Young-diagram inequalities for the SU(3) comb

For each n ∈ ℤ, the sites aₙ and bₙ have three states (colours), P swaps two sites, and

H = Σₙ [4 P(aₙ, aₙ₊₁) + 3 P(aₙ, bₙ)].

Bound the ground-state energy per cell, e, in exact rationals.

Bounds and percentage ranges are rounded outwards (lower ends down, upper ends up), but values after ≈ are rounded to the nearest. The gap and percentages come from the printed bounds.

Averaged over n, let x = ⟨P(aₙ, aₙ₊₁)⟩ and y = ⟨P(aₙ, bₙ)⟩, so that e = 4x + 3y. A block here is two groups of sites, with one coupling inside each and one between them. The sum P(A) of all swaps in a group equals Σ(column − row) over the boxes of its Young diagram, which has at most three rows and is written by row lengths. The swaps across are P(A; B) = P(A ∪ B) − P(A) − P(B), and α⊗β → γ gives the diagrams of A, B and A ∪ B. A block's lowest level, averaged over its images under the lattice's symmetries, is a linear inequality on the means, and a linear program combines these.

Single bonds give x ≥ −1 and y ≥ −1, so e ≥ −4 − 3 = −7. Such blocks of three gain nothing in x and y alone.

Blocks of four sites:
- P(a₁, b₂, a₃; a₂) is least for [21]⊗[1] → [211], at −2 − 0 = −2, so 2x + y ≥ −2 (the last optimum had −3).
Then e = 2(2x + y) + y ≥ −4 − 1 = −5. An optimal point is x = −1/2, y = −1. Such blocks of five or six gain nothing in x and y alone.

Bring in the uncoupled p = ⟨P(aₙ, bₙ₊₁) + P(bₙ, aₙ₊₁)⟩/2 and q = ⟨P(aₙ, aₙ₊₂)⟩, which must cancel in the end:
- 3P(a₁, b₂, a₃; a₂) − P(a₁, b₂, a₃) is least for [21]⊗[1] → [211], at 3(−2 − 0) − 0 = −6, tied with [3]⊗[1] → [31], so 6x + 3y − 2p − q ≥ −6.
- 2P(b₁, b₂, a₃; a₁, a₂) + P(a₁, a₂) is least for [21]⊗[2] → [221], at 2(−2 − 0 − 1) + 1 = −5, tied with [3]⊗[11] → [311], so 3x + 4y + 4p + 2q ≥ −5.
Then e = (8/15)(6x + 3y − 2p − q) + (4/15)(3x + 4y + 4p + 2q) + (1/3)y ≥ −16/5 − 4/3 − 1/3 = −73/15 ≈ −4.8667. An optimal point is x = −7/15, y = −1, p = 0, q = 1/5.

Bring in the uncoupled r = ⟨P(bₙ, bₙ₊₁)⟩ and t = ⟨P(aₙ, bₙ₊₂) + P(bₙ, aₙ₊₂)⟩/2, which must cancel in the end:
- 2P(b₁, a₂; a₁) − P(b₁, a₂) is least for [11]⊗[1] → [111], at 2(−3 + 1) − (−1) = −3, tied with [2]⊗[1] → [21], so 2x + 2y − p ≥ −3.
- 3P(b₁, b₂, a₃; a₁, a₂) + P(b₁, b₂, a₃) + 3P(a₁, a₂) is least for [21]⊗[11] → [221], at 3(−2 − 0 + 1) + 0 + 3×(−1) = −6, tied with [21]⊗[2] → [221] and [3]⊗[11] → [311], so 6x + 6y + 7p + 3q + r + t ≥ −6.
- −3P(a₂, b₂, a₃; b₁) + P(a₂, b₂, a₃) is least for [111]⊗[1] → [211], at −3(−2 + 3) + (−3) = −6, tied with [21]⊗[1] → [31] and [3]⊗[1] → [4], so x + y − 2p − 3r − 3t ≥ −6.
Then e = (4/75)(2x + 2y − p) + (12/25)(6x + 3y − 2p − q) + (4/25)(6x + 6y + 7p + 3q + r + t) + (4/75)(x + y − 2p − 3r − 3t) + (11/25)y ≥ −4/25 − 72/25 − 24/25 − 8/25 − 11/25 = −119/25 = −4.76. An optimal point is x = −11/25, y = −1, p = 3/25, q = 3/25, r = 22/25, t = 14/25.

All two-group blocks of up to six among seven consecutive sites (ordered a₁, b₁, a₂, …), with 10 unknowns, give e ≥ −4.7395 from 8 inequalities, a separate certificate that is not printed. The uncoupled p, q, r and t were picked with hindsight, by trying subsets of the means in this program's certificate.

From above, take products of antisymmetrized blocks. A swap is −1 inside one, and between blocks its mean is the chance of equal colours. Periods of 1, 2, 3 and 4 cells were searched.
- Single sites, repeated every two cells: give colour 1 to a₁, b₂ and colour 2 to b₁, a₂. Then x = 0 and y = 0, so e ≤ 0.
- Pairs, repeated every two cells: antisymmetrize a₁b₁ in colours {1, 2} and a₂b₂ in colours {1, 3}. Then x = 1/4 and y = −1, so e ≤ −2.
- Up to three sites, repeated every two cells: antisymmetrize a₁b₁a₂ in a singlet; give colour 1 to b₂. Then x = (−1 + 1/3)/2 = −1/3 and y = (−1 + 1/3)/2 = −1/3, so e ≤ −7/3 ≈ −2.3333.

Numerically, weighted clusters of 9 sites certify e ≥ −4.185 (1 s), and a matrix-product state of bond dimension 32 certifies e ≤ −3.910 (1 s). The gap between the rational bounds −4.7395 (from all two-group blocks) and −7/3 is 2.41, about 39% of the best upper bound's depth below the infinite-temperature energy of 7/3. By the numerical bounds, the rational lower bound's own error is 23 to 35% of that gap.

The matrix-product state has x = −0.4197, y = −0.7438, p = 0.1532, q = 0.4375, r = 0.5816 and t = 0.3946 (uncertified). Its excess over −119/25, which includes its own error, is the sum of each inequality's slack times its multiplier:

inequality | slack | multiplier | product
2x + 2y − p ≥ −3 | 0.5198 | 4/75 | 0.0277
6x + 3y − 2p − q ≥ −6 | 0.5065 | 12/25 | 0.2431
6x + 6y + 7p + 3q + r + t ≥ −6 | 2.3801 | 4/25 | 0.3808
x + y − 2p − 3r − 3t ≥ −6 | 1.6015 | 4/75 | 0.0854
y ≥ −1 | 0.2562 | 11/25 | 0.1127

These products, from the rounded means, add up to 0.8497.

With coupling J on the y bonds, e = 4x + Jy. Leaving out the uncoupled pairs, the inequalities above give:

J | optimal x, y | e ≥
0 to 2 | −1, 0 | −4
2 to 16 | −1/2, −1 | −2 − J